Spectral gap of a quantum graph with twelve vertices and 16 wires

The wires are CI, DG, FI, GJ, HL, IJ of length 1; AC, BD, CF, DE, EJ, FH, GH of length 2; AB, AE, BK of length 4. The Hamiltonian is −d²/dx², with ψ continuous and outgoing slopes that add up to zero at each vertex, so λ₁ = 0. Bound the gap λ₂. Does an extra wire raise it or lower it?

Bounds are rounded outwards (lower ones down, upper ones up). Percentages and ratios come from the printed bounds.

Cutting BK or HL disconnects the graph, so rearrangement compares it only with an interval of the same length 32 (Nicaise): λ₂ ≥ π²/1024 ≥ 0.00963.

From above, take ψ linear on each wire, with A = −1, B = 5, C = −3, D = 0, E = −1, F = −4, G = −2, H = −4, I = −3, J = −2, K = 12, L = −4.

wire | ℓ | ∫ψ′² | ∫ψ | ∫ψ²
AB | 4 | 9 | 8 | 28
AC | 2 | 2 | −4 | 26/3
AE | 4 | 0 | −4 | 4
BD | 2 | 25/2 | 5 | 50/3
BK | 4 | 49/4 | 34 | 916/3
CF | 2 | 1/2 | −7 | 74/3
CI | 1 | 0 | −3 | 9
DE | 2 | 1/2 | −1 | 2/3
DG | 1 | 4 | −1 | 4/3
EJ | 2 | 1/2 | −3 | 14/3
FH | 2 | 0 | −8 | 32
FI | 1 | 1 | −7/2 | 37/3
GH | 2 | 2 | −6 | 56/3
GJ | 1 | 0 | −2 | 4
HL | 1 | 0 | −4 | 16
IJ | 1 | 1 | −5/2 | 19/3
all | 32 | 181/4 | −2 | 1477/3

With its mean removed, λ₂ ≤ (181/4)/(1477/3 − (−2)²/32) = 1086/11813 ≤ 0.09194.

On all such functions, ∫ψ′² − 0.087∫ψ² has the diagonal (0.71, 0.71, 1.855, 1.855, 1.018, 1.855, 2.384, 1.855, 2.913, 2.384, 0.134, 0.971) and the off-diagonals −1.0145 for ℓ = 1, −0.529 for ℓ = 2 and −0.308 for ℓ = 4. Of its pivots 0.710, 0.576, 1.37, 1.34, 0.434, 1.59, 0.935, 1.28, −0.757, 15.6, 0.051, 0.076, one is negative, so these functions' gap exceeds 0.087. The rest of a general ψ vanishes at the vertices, adds its energy without a cross term, and costs at least π²/16. By Cauchy–Schwarz, 1/λ₂ ≤ 1/0.087 + 16/π², so λ₂ ≥ 0.07624. Dividing the wires into equal elements, the same two arguments give:

length | nodes | lower | upper | width/upper | time
1 | 28 | 0.08227 | 0.08297 | 0.84% | 2 ms
1/2 | 60 | 0.08236 | 0.08255 | 0.23% | 3 ms
1/4 | 124 | 0.082392 | 0.082436 | 0.053% | 9 ms
1/8 | 252 | 0.082398 | 0.082410 | 0.015% | 50 ms

On a wire of length ℓ, a solution of energy k² is fixed by its end values, which allows an exact count. The number of levels below k² is Σ⌊kℓ/π⌋ plus the number of negative Gaussian pivots of the vertex matrix with diagonal Σ cot kℓ and off-diagonals −1/sin kℓ.

Here every kℓ is below π, so only the pivots count.

k | pivots, A to L | count
0.28705 | 2.45, 1.95, 4.74, 4.62, 1.38, 5.52, 2.83, 4.19, −5.51, 38.1, 0.154, 0.00038 | 1
0.28706 | 2.45, 1.95, 4.74, 4.62, 1.38, 5.51, 2.83, 4.19, −5.52, 38.1, 0.154, −0.00040 | 2

The count alone gives 0.0823977 ≤ λ₂ ≤ 0.0824035, and its lower bound is 8.6 times the first one. The elements' best lower bound is sharper, so in all 0.082398 ≤ λ₂ ≤ 0.0824035.

An extra wire adds both a connection and some length. The same count is repeated for four of the 66 pairs of vertices, starting where the trial ψ differs most.

added | ℓ | trial ψ at its vertices | new λ₂ ≥ | new λ₂ ≤ | change of midpoint
FK | 1 | −4, 12 | 0.18079 | 0.18080 | +119%
FK | 3 | −4, 12 | 0.14984 | 0.14985 | +82%
FK | 8 | −4, 12 | 0.072350 | 0.072351 | −12%
AB | 1 | −1, 5 | 0.099326 | 0.099327 | +21%
AB | 3 | −1, 5 | 0.090199 | 0.090200 | +9.5%
AB | 8 | −1, 5 | 0.076729 | 0.076730 | −6.9%
DJ | 1 | 0, −2 | 0.086752 | 0.086753 | +5.3%
DJ | 3 | 0, −2 | 0.083802 | 0.083804 | +1.7%
DJ | 8 | 0, −2 | 0.079316 | 0.079317 | −3.7%
EJ | 1 | −1, −2 | 0.082323 | 0.082324 | −0.09%
EJ | 3 | −1, −2 | 0.080661 | 0.080662 | −2.1%
EJ | 8 | −1, −2 | 0.074464 | 0.074465 | −9.6%

Among these, the largest rise is 119%, for FK of length 1, and the largest fall is 12%, for FK of length 8.